Heat-bath dynamics of binary sequences without 0101 or 1010

Each site of an infinite chain holds 0 or 1. There may be no string 0101 and no string 1010. A configuration's weight has a factor 1/2 for each 1. At rate 1 each site is redrawn given all the others. Bound the generator's gap Δ in equilibrium.

All bounds are rounded outwards (lower ones down, upper ones up). The percentage width comes from the printed bounds, as does the percentage after “at least”, which is rounded down.

Minus the generator is H = Σhᵢ, with projectors hᵢ = 1 − (conditional average over site i). In each context, with a dot for that site, the odds of 0:1 are
2:1 in 000·000 000·001 000·100 000·110 000·111 001·000 001·001 001·011 011·000 011·001 011·011 011·110 011·111 100·000 100·001 100·100 and 10 more
Elsewhere its value is forced.
The moves connect all fillings of 3 or more sites, so only constants are invariant.

H² is H plus anticommutators, and only nearby ones can be negative. They obey {hᵢ,hⱼ} ≥ −c(hᵢ + hⱼ), with c the largest canonical correlation below 1 between the two sites, given the rest. The leading cases at each distance, one for each nonzero value:
context | joint weights | c²
000··011 | [[4,0], [2,1]] | 4²/(4·3·6·1) = 2/9
000·0·000 | [[2,1], [1,0]] | 1²/(3·1·3·1) = 1/9
000·1·110 | [[0,2], [2,1]] | 4²/(2·3·2·3) = 4/9
000·10·100 | [[4,0], [2,1]] | 4²/(4·3·6·1) = 2/9
So c ≤ 0.472, 2/3 and 0.472 at distances 1, 2 and 3: H² ≥ (1 − 2Σc)H has coefficient −2.22 and fails.

The transfer matrix on 000, 001, 010, 011, 100, 101, 110, 111 is [[2,1,0,0,0,0,0,0], [0,0,2,1,0,0,0,0], [0,0,0,0,2,0,0,0], [0,0,0,0,0,0,2,1], [2,1,0,0,0,0,0,0], [0,0,0,1,0,0,0,0], [0,0,0,0,2,1,0,0], [0,0,0,0,0,0,2,1]]/2. From x²(2x² + 1)(4x⁴ − 6x³ + 1) = 0 its top eigenvalue is 1.411, with left vector (1, 0.5000, 0.3544, 0.2055, 0.4110, 0.07994, 0.2256, 0.1128) and right (1, 0.8220, 0.7087, 0.9023, 1, 0.3197, 0.8220, 0.9023). Unrounded, these give P(0000) = 0.276, P(0001) = 0.113, P(0010) = 0.0977, P(0011) = 0.0622, P(0100) = 0.0977, P(0110) = 0.0466, P(0111) = 0.0256, P(1000) = 0.113, P(1001) = 0.0466, P(1011) = 0.00994, P(1100) = 0.0622, P(1101) = 0.00994, P(1110) = 0.0256, P(1111) = 0.0140, which add up to 1 before rounding.

Upper bounds. A test function Σₓe^(ikx)uₓ gives Δ ≤ f/S, its Dirichlet form over its variance, per site. Below, [w] is 1 where the string w occurs and 0 elsewhere. For u = [0] at k = π/2, f sums probability × rate × |change|² over one direction of each move that contributes: 0(1→0)0 0.0977 × 2/3 × 1; 0(1→0)100 0.0401 × 2/3 × 1; 0(1→0)11 0.0256 × 2/3 × 1; 001(1→0)0 0.0401 × 2/3 × 1; 11(1→0)0 0.0256 × 2/3 × 1; 11(1→0)11 0.00497 × 2/3 × 1. S is the Fourier sum of the covariances at all distances, and both come from unrounded values. The best few distinct bounds from each length of string, with k the best multiple of π/2 or π/3 for each u:
u | mean | covariance at distance 0, 1, … | k | S | f | Δ ≤
[0] | 0.719 | 0.202, 0.0325, −0.0297 | π/2 | 0.2914 | 0.1560 | 0.536
[00] | 0.549 | 0.248, 0.0878, −0.0255 | π/2 | 0.3235 | 0.2178 | 0.674
[11] | 0.112 | 0.0992, 0.0271, 0.00155 | 0 | 0.173 | 0.101 | 0.584
[001] | 0.160 | 0.134, −0.0255, −0.0255 | π/2 | 0.199 | 0.153 | 0.769
[111] | 0.0396 | 0.0380, 0.0125, 0.00340 | 0 | 0.0722 | 0.0639 | 0.886
[0010] | 0.0977 | 0.0881, −0.00954, −0.00954, 0.00784 | 2π/3 | 0.1199 | 0.1186 | 0.990
Optimizing u on 4, 5, 6, 7, 9 sites (6, 12, 22, 40, 136 parameters, 0.2 s) gives Δ ≤ 0.502, 0.487, 0.486, 0.485, 0.485 at k = 23π/48.

Lower bounds. Let εₘ be the least nonzero level of m consecutive terms with the worst fixed boundary. Terms more than 3 apart commute, so their products are ≥ 0, and ‖h‖ ≤ 1. Squaring the block and adding its translates, as Knabe did, then gives Δ ≥ (mεₘ − 3²)/(m − 3), which no length below makes positive. A semidefinite program also finds a γ for which H² − γH splits into positive m-term pieces and positive distant products, so Δ ≥ γ.
m | largest matrix | εₘ ≥ | that boundary | unknowns in the program | γ | seconds
4 | 12 | 0.1289 | 101…011 | 620 | 0.133 | 0.5
5 | 22 | 0.1807 | 110…011 | 2310 | 0.417 | 4
6 | 41 | 0.2561 | 101…101 | 8226 | 0.473 | 94
7 | 75 | 0.2871 | 101…011 | – | not run | 0.1
8 | 137 | 0.3447 | 110…011 | – | not run | 0.4

So 0.473 ≤ Δ ≤ 0.485, a width of 2.5% of the upper bound. The level ε₈ ≤ 0.3448, with 13, 7, 18, 12, 12, 18, 7, 13% of its energy on successive terms, lies at least 27% below Δ: the ends put it inside the bulk gap.